Building a superpotential for a power-law potential in two dimensions, one function at a time

In the continuum in two dimensions, H = −∇² + V(r) (ħ = 1, mass ½), with V(r) = √r. Bound the lowest level E with m = 0 and with |m| = 2 by factorizing H. Errors are relative to the kinetic energy.

Bounds are rounded outwards (lower ones down, upper ones up). Errors come from the printed numbers, unless stated otherwise.

For m = 0 and any φ(r), let A = d/dr − 1/(2r) + φ. On reduced radial functions H = A†A + L, where L = V + φ′ + φ/r − φ², so E ≥ inf L (Barta), as A†A ≥ 0. If the solution of Au = 0 has a finite norm and energy, it gives the upper bound ⟨L⟩. Maximizing inf L is a convex problem. Of 28 candidate terms, each step adds the one that does best and can be rounded and proved in interval arithmetic, with near ties going to the shorter formula. A few of the others, picked by rank, are compared with it, using unrounded and uncertified optima. The tables give each step's bounds, L at a few radii, and the time to round and prove the lower bound. Errors are measured from the middle of the node count's interval.

1. Alone, r e^(−0.5r) leaves an error of 42%. Using r/√(1 + r²) instead would make it about the same, and using r^(1/4) instead would make it 1.2 times as large. With φ = 0.7r e^(−0.5r), L = √r + 1.4e^(−0.5r) − 0.35r e^(−0.5r) − 0.49r²e^(−r) ≥ 1.388, tightest at r ≈ 0 and 1.6.
2. Adding r e^(−0.25r²) removes 57% of the error. That gain would be 30% as large with r/√(25 + r²), 10% with 1/√r and under 1% with 1/r. With φ = 1.3r e^(−0.5r) − 0.45r e^(−0.25r²), L = √r + 2.6e^(−0.5r) − 0.65r e^(−0.5r) − 1.69r²e^(−r) − 0.9e^(−0.25r²) + 0.225r²e^(−0.25r²) + 1.17r²e^(−0.25r(2 + r)) − 0.2025r²e^(−0.5r²) ≥ 1.461, tightest at r ≈ 1.1 and 3.0.
3. Adding r e^(−r²) removes 47% of the error. That gain would be 96% as large with r/(1 + r²), under 1% with e^(−r) and under 1% with a constant. With φ = 1.2r e^(−0.5r) − 0.375r e^(−0.25r²) − 0.08r e^(−r²), φ′ = 0.6(2 − r)e^(−0.5r) + 0.1875(r² − 2)e^(−0.25r²) + 0.08(2r² − 1)e^(−r²) and L ≥ 1.487, tightest at r ≈ 0.90 and 2.7.

A validated node count gives 1.5157 < E < 1.5158, with a kinetic energy near 0.303.
step | lower | error | upper | error | L(0.1) | L(0.68) | L(1.5) | L(2.6) | L(5) | time
1 | 1.388 | 42% | u ∉ L² | – | 1.610 | 1.537 | 1.392 | 1.500 | 2.125 | 20 ms
2 | 1.461 | 18% | u ∉ L² | – | 1.826 | 1.524 | 1.480 | 1.478 | 1.912 | 40 ms
3 | 1.487 | 9.5% | u ∉ L² | – | 1.634 | 1.495 | 1.500 | 1.489 | 1.955 | 80 ms

Refitting without one term multiplies the final unrounded error by 10 (r e^(−0.5r)), 4.6 (r e^(−0.25r²)) and 2.0 (r e^(−r²)). At step 2 the dual optimum (uncertified), the lowest-energy distribution that these terms can't rule out, puts probabilities 0.83 and 0.17 at r ≈ 1.16 and 2.94. Its ⟨r⟩ ≈ 1.46 and ⟨V⟩ ≈ 1.19 compare with the true 1.61 and 1.21.

For |m| = 2, L = V + φ′ + 5φ/r − φ².

1. Alone, r^(1/4) leaves an error of 13%. Using r/√(4 + r²) instead would make it 1.1 times as large, and using r e^(−0.2r) instead would make it 1.2 times as large. With φ = 0.5r^(1/4), L = 2.625/r^(3/4) + 0.75√r ≥ 2.426, tightest at r ≈ 3.8. Here u = r^(5/2) exp(−0.4r^(5/4)).
2. Adding r/√(100 + r²) removes 92% of the error. That gain would be 99% as large with r/(100 + r²). With φ = 0.23r^(1/4) + 1.014r/√(100 + r²), L = 1.2075/r^(3/4) + 0.9471√r + 6.084/√(100 + r²) − 0.46644r^(5/4)/√(100 + r²) − 1.028196r²/(100 + r²) − 1.014r²/(100 + r²)^(3/2) ≥ 2.4835, tightest at r ≈ 3.0. Here u = r^(5/2) exp(−0.184r^(5/4) − 1.014√(100 + r²)).
3. Adding r/√(4 + r²) removes 89% of the error. That gain would be 95% as large with r/(1 + r²). With φ = 0.055r^(1/4) + 1.095r/√(100 + r²) + 0.2392r/√(4 + r²), φ′ = 0.01375/r^(3/4) + 109.5/(100 + r²)^(3/2) + 0.9568/(4 + r²)^(3/2) and L ≥ 2.488, tightest at r ≈ 2.9 and 5.6.

A validated node count gives 2.48857777 < E < 2.48857778, with a kinetic energy near 0.498.
step | lower | error | upper | error | L(1) | L(2.7) | L(4) | L(5.5) | L(8) | time
1 | 2.426 | 13% | 2.4961 | 1.5% | 3.375 | 2.479 | 2.428 | 2.490 | 2.673 | 9 ms
2 | 2.4835 | 1.0% | 2.48868 | 0.021% | 2.7024 | 2.4845 | 2.4862 | 2.4868 | 2.4855 | 40 ms
3 | 2.488 | 0.12% | 2.4885827 | 0.00099% | 2.48845 | 2.48807 | 2.48844 | 2.48802 | 2.49827 | 0.1 s

At step 3 the dual optimum (uncertified), the lowest-energy distribution that these terms can't rule out, puts probabilities 0.011, 0.557 and 0.432 at r ≈ 0.896, 2.98 and 5.57. Its ⟨r⟩ ≈ 4.08 and ⟨V⟩ ≈ 1.99 compare with the true 4.07 and 1.99.